C₂¹¹⁺ at a bond length of 0.6, lowest πu state: bounding the mean inverse distance from a nucleus from both sides by a moment bootstrap

An electron moves around two fixed nuclei on the z axis: A, of charge 6, at z = −0.3, and B, of charge 6, at z = 0.3. Its distances are a from A and b from B. E is the lowest level with angular momentum 1 about the z axis. In atomic units, without the constant Coulomb energy between A and B,
  H = −∇²/2 + V, with V = −6/a − 6/b.
Take it as known from a trial state that E ≤ −13.11378. The trial state's other means are not bounds, however. The task is to bound the mean inverse distance from a nucleus in the exact state, without a basis set.

The configurations are |a − b| ≤ 0.6 ≤ a + b. Let c = (a² + b² − 0.36)/(2ab), the cosine of the angle between the directions to A and B. The lowest state is unique and has no nodes beyond those that its symmetry forces, so it is χ times a function of a and b that is symmetric in a and b, where χ = x + iy. As ∇²χ = 0, ∇²(χf) = χΔf, where Δf = ∇²f + 2∇χ·∇f/χ. Then
  |∇a|² = 1, |∇b|² = 1, ∇a·∇b = c, Δa = 4/a, Δb = 4/b.
The quantity to bound is the mean of O = 1/(2a) + 1/(2b). In the trial state, which comes from a large variational calculation, this mean is about 1.809 (computed).

Let ψ be the lowest state, ⟨X⟩ the mean of X with weight |ψ|², and g = ∇ ln(ψ/χ). For any function f, ⟨f(H − E)⟩ = 0, which after integrating by parts reads
  ⟨f|g|²/2 + f(V − E) − Δf/4⟩ = 0.
For any vector field Y, integrating by parts gives
  ⟨Y·g + div Y/2⟩ = 0,
where div includes the weight |χ|², so that div(h∇v) = ∇h·∇v + hΔv. Here Y and ∇f must stay bounded near the charges, have no jumps, and grow at most like a power, so that no boundary term is left. The bootstrap keeps a few of these identities, forgets that they come from a wave function, and allows any probability distribution of the configuration and of g that satisfies them. The bound is the most extreme mean of any allowed distribution. An identity that this distribution already satisfies can't improve it alone. One that it violates may not either, if other distributions tie with it. To prove a bound, add the identities with multipliers, so that f and Y become sums. Completing the square in g gives
  ⟨f(V − E) − Δf/4 + div Y/2 − |Y|²/(2f)⟩ ≤ 0, provided that f ≥ 0.
As f ≥ 0, this stays true with E raised to −13.11378. Call the function in these brackets U. Then if O + U ≥ C everywhere, ⟨O⟩ ≥ C, and if O − U ≤ C everywhere, ⟨O⟩ ≤ C. “Proved” means that this was verified rigorously for all configurations by Bernstein subdivision. Proved bounds are rounded outwards. Limits are for ε → 0⁺, and a vanishing probability can still add to a mean that is large there. The distributions are rounded, so they meet even the kept identities only to within about 3% of their terms.

Each round scans a list of 16 simple identities for single additions, taking each f with its matching Y. It also looks for groups, by adding all the identities up to some degree and, if they gain, dropping the least useful in turn. It sets aside additions that gain too little, are numerically doubtful, or would bring more than 6 new identities or 14 in all. Of the rest it keeps the one with the largest estimate of ln(old gap/new gap)/(n + 1), even if another has a better bound. Here n is the number of identities added, and the gap is to the trial state's mean of O. Any other additions shown are picked afterwards, and only if their bounds are worse and don't nearly tie. The tests on the distributions also come afterwards, and play no part in the choice.

First the lower bound. Start with (1) and (2):
  (1) f = 1: ⟨|g|²⟩/2 − 6⟨1/a⟩ − 6⟨1/b⟩ − E = 0.
  (2) Y = ∇a + ∇b: ⟨∇a·g⟩ + ⟨∇b·g⟩ + 2⟨1/a⟩ + 2⟨1/b⟩ = 0.
With f = 0.15 and Y = 0.2∇a + 0.2∇b, ⟨O⟩ ≥ 1.43 is proved.

Round 1. Some of the candidate identities:
  (3) f = a + b: ⟨(a + b)|g|²⟩/2 − ⟨1/a⟩ − ⟨1/b⟩ − 12 − 6⟨a/b⟩ − 6⟨b/a⟩ − E⟨a + b⟩ = 0.
  (4) Y = a∇b + b∇a: ⟨b∇a·g⟩ + ⟨a∇b·g⟩ + 2⟨a/b⟩ + 2⟨b/a⟩ + ⟨c⟩ = 0.
  (5) f = a² + b²: ⟨(a² + b²)|g|²⟩/2 − 5 − 6⟨a²/b⟩ − 6⟨a⟩ − 6⟨b²/a⟩ − 6⟨b⟩ − E⟨a² + b²⟩ = 0.
  (6) Y = a²∇b + b²∇a: ⟨b²∇a·g⟩ + ⟨a²∇b·g⟩ + 2⟨a²/b⟩ + 2⟨b²/a⟩ + ⟨ac⟩ + ⟨bc⟩ = 0.
  (7) Y = a²∇a + b²∇b: ⟨a²∇a·g⟩ + ⟨b²∇b·g⟩ + 3⟨a⟩ + 3⟨b⟩ = 0.
Adding identities to those kept so far would give (computed):
  (3) and (4): ⟨O⟩ ≥ 1.71
  (5), (6) and (7): ⟨O⟩ ≥ 1.67
Keep (3) and (4). Leaving one of them out would give, for example (computed):
  (3) alone: no gain (meaning under about 1% of what is left to gain)
With f = 0.189 + 0.144a + 0.144b and Y = (0.35 + 0.7b)∇a + (0.35 + 0.7a)∇b, ⟨O⟩ ≥ 1.708 is proved.
The allowed distribution with the smallest ⟨O⟩ is about this one (computed), which no wave function has:
  probability 0.51 at a = 1.2, b = 0.6 (on the axis, on the side of B), with g = −1.72∇a − 2.66∇b
  probability 0.49 at a = 0.46, b = 0.46 (in the midplane), with g = −2.09∇a − 2.09∇b

Round 2. Some of the candidate identities, tested on this distribution with E = −13.11378:
  (8) f = ab: ⟨ab|g|²⟩/2 − ⟨a/b⟩ − ⟨b/a⟩ − 6⟨a⟩ − 6⟨b⟩ − ⟨c⟩/2 − E⟨ab⟩ = 0.
    Here the left side is 4.04 − 1.51 − 0.75 − 5.02 − 3.19 − 0.29 + 6.18 ≈ −0.54.
  (9) Y = ab∇a + ab∇b: ⟨ab∇a·g⟩ + ⟨ab∇b·g⟩ + ⟨a(5 + c)⟩/2 + ⟨b(5 + c)⟩/2 = 0.
    Here the left side is −1.86 − 1.86 + 2.42 + 1.50 ≈ 0.20.
  (10) f = a²b + ab²: ⟨(a²b + ab²)|g|²⟩/2 − ⟨a²/b⟩ − 5⟨a⟩/2 − ⟨b²/a⟩ − 5⟨b⟩/2 − 6⟨a²⟩ − 12⟨ab⟩ − ⟨ac⟩ − 6⟨b²⟩ − ⟨bc⟩ − E⟨a²b + ab²⟩ = 0.
    Here the left side is 6.82 − 1.45 − 2.09 − 0.38 − 1.33 − 5.03 − 5.65 − 0.65 − 1.72 − 0.34 + 9.92 ≈ −1.90.
  (11) Y = a²b∇b + ab²∇a: ⟨ab²∇a·g⟩ + ⟨a²b∇b·g⟩ + 5⟨a²⟩/2 + 5⟨b²⟩/2 + 2⟨abc⟩ = 0.
    Here the left side is −1.08 − 2.04 + 2.10 + 0.72 + 0.77 ≈ 0.47.
  (12) Y = a²b∇a + ab²∇b: ⟨a²b∇a·g⟩ + ⟨ab²∇b·g⟩ + 6⟨ab⟩ + ⟨a²c⟩/2 + ⟨b²c⟩/2 = 0.
    Here the left side is −2.04 − 1.08 + 2.83 + 0.37 + 0.10 ≈ 0.18.
  (13) Y = a∇a + b∇b: ⟨a∇a·g⟩ + ⟨b∇b·g⟩ + 5 = 0.
    Here the left side is −3.22 − 1.88 + 5.00 ≈ −0.10.
Adding identities to those kept so far would give (computed):
  (8) and (9): no gain
  (13): ⟨O⟩ ≥ 1.724
  (10), (11) and (12): ⟨O⟩ ≥ 1.794
Keep (10), (11) and (12). Leaving one of them out would give, for example (computed):
  (10) and (11) alone: ⟨O⟩ ≥ 1.742
  (10) and (12) alone: no gain
With f = 0.442 + 0.209a + 0.209b + 0.049a²b + 0.049ab² and Y = (0.88 + 1.2b − 0.45a²b + 0.7ab²)∇a + (0.88 + 1.2a + 0.7a²b − 0.45ab²)∇b, ⟨O⟩ ≥ 1.7927 is proved.
The allowed distribution with the smallest ⟨O⟩ is about this one (computed), which no wave function has:
  probability 0.45 at a = 0.453, b = 0.453 (in the midplane), with g = −2.26∇a − 2.26∇b
  probability 0.38 at a = 1.012, b = 0.826 (on the side of B), with g = −2.19∇a − 2.64∇b
  probability 0.17 at a = 0.89, b = 0.29 (on the axis, on the side of B), with g = −1.67∇a − 2.95∇b
  probability 0.0065ε³ at a = 1/ε + 0.6, b = 1/ε (far away, on the axis, on the side of B), with g = −2.55∇a − 2.55∇b

Round 3. Some of the candidate identities, tested on this distribution with E = −13.11378:
  (8) as above.
    Here the left side is 4.35 − 1.44 − 0.82 − 4.44 − 3.40 − 0.27 + 5.95 ≈ −0.07.
  (7) as above.
    Here the left side is −2.54 − 1.44 + 2.22 + 1.70 ≈ −0.06.
  (13) as above.
    Here the left side is −2.88 − 2.13 + 5.00 ≈ −0.01.
  (9) as above.
    Here the left side is −1.81 − 1.84 + 2.09 + 1.58 ≈ 0.02.
Adding identities to those kept so far would give (computed):
  (7): ⟨O⟩ ≥ 1.7958
  (13): ⟨O⟩ ≥ 1.7955
  (8) and (9): ⟨O⟩ ≥ 1.8005
Keep (8) and (9). Leaving one of them out would give, for example (computed):
  (8) alone: no gain
  (9) alone: no gain
With f = 0.21477 + 0.071a + 0.071b + 0.361ab and Y = (0.357 + 0.53b + 0.9ab − 0.6a²b + 0.6ab²)∇a + (0.357 + 0.53a + 0.9ab + 0.6a²b − 0.6ab²)∇b, ⟨O⟩ ≥ 1.8001 is proved.
The allowed distribution with the smallest ⟨O⟩ is about this one (computed), which no wave function has:
  probability 0.49 at a = 0.47, b = 0.47 (in the midplane), with g = −2.23∇a − 2.23∇b
  probability 0.4 at a = 1.06, b = 0.76 (on the side of B), with g = −2.11∇a − 2.82∇b
  probability 0.11 at a = 0.83, b = 0.23 (on the axis, on the side of B), with g = −1.62∇a − 2.89∇b

Round 4. Some of the candidate identities, tested on this distribution with E = −13.11378:
  (5) as above.
    Here the left side is 9.7 − 5.0 − 6.9 − 4.5 − 2.7 − 3.4 + 12.8 ≈ 0.0.
  (6) as above.
    Here the left side is −1.34 − 2.68 + 2.30 + 0.91 + 0.49 + 0.32 ≈ 0.00.
  (7) as above.
    Here the left side is −2.63 − 1.37 + 2.24 + 1.68 ≈ −0.08.
  (13) as above.
    Here the left side is −2.91 − 2.11 + 5.00 ≈ −0.02.
Adding identities to those kept so far would give (computed):
  (5), (6) and (7): ⟨O⟩ ≥ 1.8026
  (5), (7) and (13): ⟨O⟩ ≥ 1.8044
  (13): ⟨O⟩ ≥ 1.8007
Keep (5), (7) and (13). Leaving one of them out would give, for example (computed):
  (5) and (13) alone: ⟨O⟩ ≥ 1.8008
  (7) and (13) alone: ⟨O⟩ ≥ 1.8017
With f = 0.2027 + 0.2028a + 0.2028b − 0.07a² + 0.298ab − 0.07b² and Y = (0.365 + 0.31a + 0.79b − 0.2a² + 0.6ab − 0.68a²b + 0.68ab²)∇a + (0.365 + 0.79a + 0.31b + 0.6ab − 0.2b² + 0.68a²b − 0.68ab²)∇b, ⟨O⟩ ≥ 1.8042 is proved.

Now the upper bound. Start with (1) and (2).
With f = 0.15 and Y = 0.7∇a + 0.7∇b, ⟨O⟩ ≤ 4.6 is proved.
The allowed distribution with the largest ⟨O⟩ is about this one (computed), which no wave function has:
  probability 1 at a = 1.6, b = 1 (on the axis, on the side of B), with g = −4.67∇a − 4.67∇b
  probability 7.5ε at a = 0.6 + ε, b = ε (at B), with g = −4.67∇a − 4.67∇b

Round 1. Some of the candidate identities, tested on this distribution with E = −13.11378:
  (8) as above.
    Here the left side is 69.8 − 6.1 − 0.6 − 9.6 − 6.0 − 0.5 + 21.0 ≈ 68.0.
  (9) as above.
    Here the left side is −14.9 − 14.9 + 4.8 + 3.0 ≈ −22.0.
  (3) as above.
    Here the left side is 113 − 0.6 − 9 − 12 − 37 − 4 + 34 ≈ 84.
  (4) as above.
    Here the left side is −9.3 − 14.9 + 12.2 + 1.3 + 1.0 ≈ −9.7.
  (13) as above.
    Here the left side is −14.9 − 9.3 + 5.0 ≈ −19.2.
  (5) as above.
    Here the left side is 155 − 5 − 32 − 10 − 4 − 6 + 47 ≈ 145.
  (6) as above.
    Here the left side is −9.3 − 23.9 + 10.5 + 1.3 + 1.6 + 1.0 ≈ −18.8.
  (7) as above.
    Here the left side is −23.9 − 9.3 + 4.8 + 3.0 ≈ −25.4.
  (14) f = a³ + b³: ⟨(a³ + b³)|g|²⟩/2 − 9⟨a⟩/2 − 9⟨b⟩/2 − 6⟨a³/b⟩ − 6⟨a²⟩ − 6⟨b³/a⟩ − 6⟨b²⟩ − E⟨a³ + b³⟩ = 0.
    Here the left side is 222 − 7 − 5 − 34 − 15 − 4 − 6 + 67 ≈ 218.
  (15) Y = a³∇b + b³∇a: ⟨b³∇a·g⟩ + ⟨a³∇b·g⟩ + 2⟨a³/b⟩ + 2⟨b³/a⟩ + 3⟨a²c⟩/2 + 3⟨b²c⟩/2 = 0.
    Here the left side is −9.3 − 38.3 + 11.4 + 1.3 + 3.8 + 1.5 ≈ −29.6.
  (16) Y = a³∇a + b³∇b: ⟨a³∇a·g⟩ + ⟨b³∇b·g⟩ + 7⟨a²⟩/2 + 7⟨b²⟩/2 = 0.
    Here the left side is −38.3 − 9.3 + 9.0 + 3.5 ≈ −35.1.
Adding identities to those kept so far would give (computed):
  (8) and (9): no gain
  (3), (4) and (13): ⟨O⟩ ≤ 2.03
  (5), (6) and (7): ⟨O⟩ ≤ 2.17
  (14), (15) and (16): ⟨O⟩ ≤ 2.40
Keep (3), (4) and (13). Leaving one of them out would give, for example (computed):
  (3) and (13) alone: ⟨O⟩ ≤ 3.77
  (3) and (4) alone: ⟨O⟩ ≤ 2.24
With f = 0.4 and Y = (1.1 − 0.8a + 0.8b)∇a + (1.1 + 0.8a − 0.8b)∇b, ⟨O⟩ ≤ 2.04 is proved.
The allowed distribution with the largest ⟨O⟩ is about this one (computed), which no wave function has:
  probability 1 at a = 0.686, b = 0.384 (on the side of B), with g = −2.15∇a − 3.35∇b
  probability 0.061ε at a = 1/ε + 0.6, b = 1/ε (far away, on the axis, on the side of B), with g = −1.55∇a − 3.95∇b

Round 2. Some of the candidate identities, tested on this distribution with E = −13.11378:
  (14) as above.
    Here the left side tends to +∞.
  (15) as above.
    Here the left side tends to −∞.
  (16) as above.
    Here the left side tends to −∞.
  (5) as above.
    Here the left side tends to +∞.
  (6) as above.
    Here the left side tends to −∞.
  (7) as above.
    Here the left side tends to −∞.
  (8) as above.
    Here the left side tends to +∞.
  (9) as above.
    Here the left side tends to −∞.
Adding identities to those kept so far would give (computed):
  (14), (15) and (16): ⟨O⟩ ≤ 1.853
  (5), (6) and (7): ⟨O⟩ ≤ 1.848
  (8) and (9): ⟨O⟩ ≤ 1.873
Keep (5), (6) and (7). Leaving one of them out would give, for example (computed):
  (5) and (7) alone: ⟨O⟩ ≤ 1.858
  (5) and (6) alone: ⟨O⟩ ≤ 1.889
With f = 0.837 − 0.442a − 0.442b + 0.125a² + 0.125b² and Y = (1.74 − 2.1a + 0.6b + 0.7a² − 0.4b²)∇a + (1.74 + 0.6a − 2.1b − 0.4a² + 0.7b²)∇b, ⟨O⟩ ≤ 1.85 is proved.
The allowed distribution with the largest ⟨O⟩ is about this one (computed), which no wave function has:
  probability 0.606 at a = 0.63, b = 0.33 (on the side of B), with g = −1.78∇a − 2.82∇b
  probability 0.32 at a = 0.89, b = 0.89 (in the midplane), with g = −2.59∇a − 2.59∇b
  probability 0.074 at a = 1.2, b = 0.6 (on the axis, on the side of B), with g = −1.67∇a − 3.29∇b

Round 3. Some of the candidate identities, tested on this distribution with E = −13.11378:
  (8) as above.
    Here the left side is 4.59 − 1.62 − 0.67 − 4.53 − 3.18 − 0.27 + 5.67 ≈ −0.01.
  (9) as above.
    Here the left side is −1.78 − 1.86 + 2.11 + 1.49 ≈ −0.04.
  (10) as above.
    Here the left side is 7.43 − 1.19 − 1.89 − 0.41 − 1.32 − 3.60 − 5.19 − 0.44 − 2.08 − 0.33 + 8.76 ≈ −0.26.
  (12) as above.
    Here the left side is −1.57 − 1.34 + 2.60 + 0.19 + 0.12 ≈ 0.00.
  (11) as above.
    Here the left side is −1.31 − 1.63 + 1.50 + 0.87 + 0.59 ≈ 0.02.
Adding identities to those kept so far would give (computed):
  (8) and (9): ⟨O⟩ ≤ 1.838
  (8), (9), (10) and (12): ⟨O⟩ ≤ 1.823
  (10), (11) and (12): ⟨O⟩ ≤ 1.844
Keep (8), (9), (10) and (12). Leaving one of them out would give, for example (computed):
  (8), (9) and (10) alone: ⟨O⟩ ≤ 1.838
  (8), (10) and (12) alone: no gain
With f = 0.5421 + 0.294a + 0.294b + 0.016a² − 1.5ab + 0.016b² + 0.293a²b + 0.293ab² and Y = (1.334 + 0.05a + 1.29b − 0.2a² − 3.6ab + 0.23b² + 1.5a²b)∇a + (1.334 + 1.29a + 0.05b + 0.23a² − 3.6ab − 0.2b² + 1.5ab²)∇b, ⟨O⟩ ≤ 1.8235 is proved.
One more round was tried, but did not end in a better proved bound.

Together, 1.8042 ≤ ⟨O⟩ ≤ 1.8235.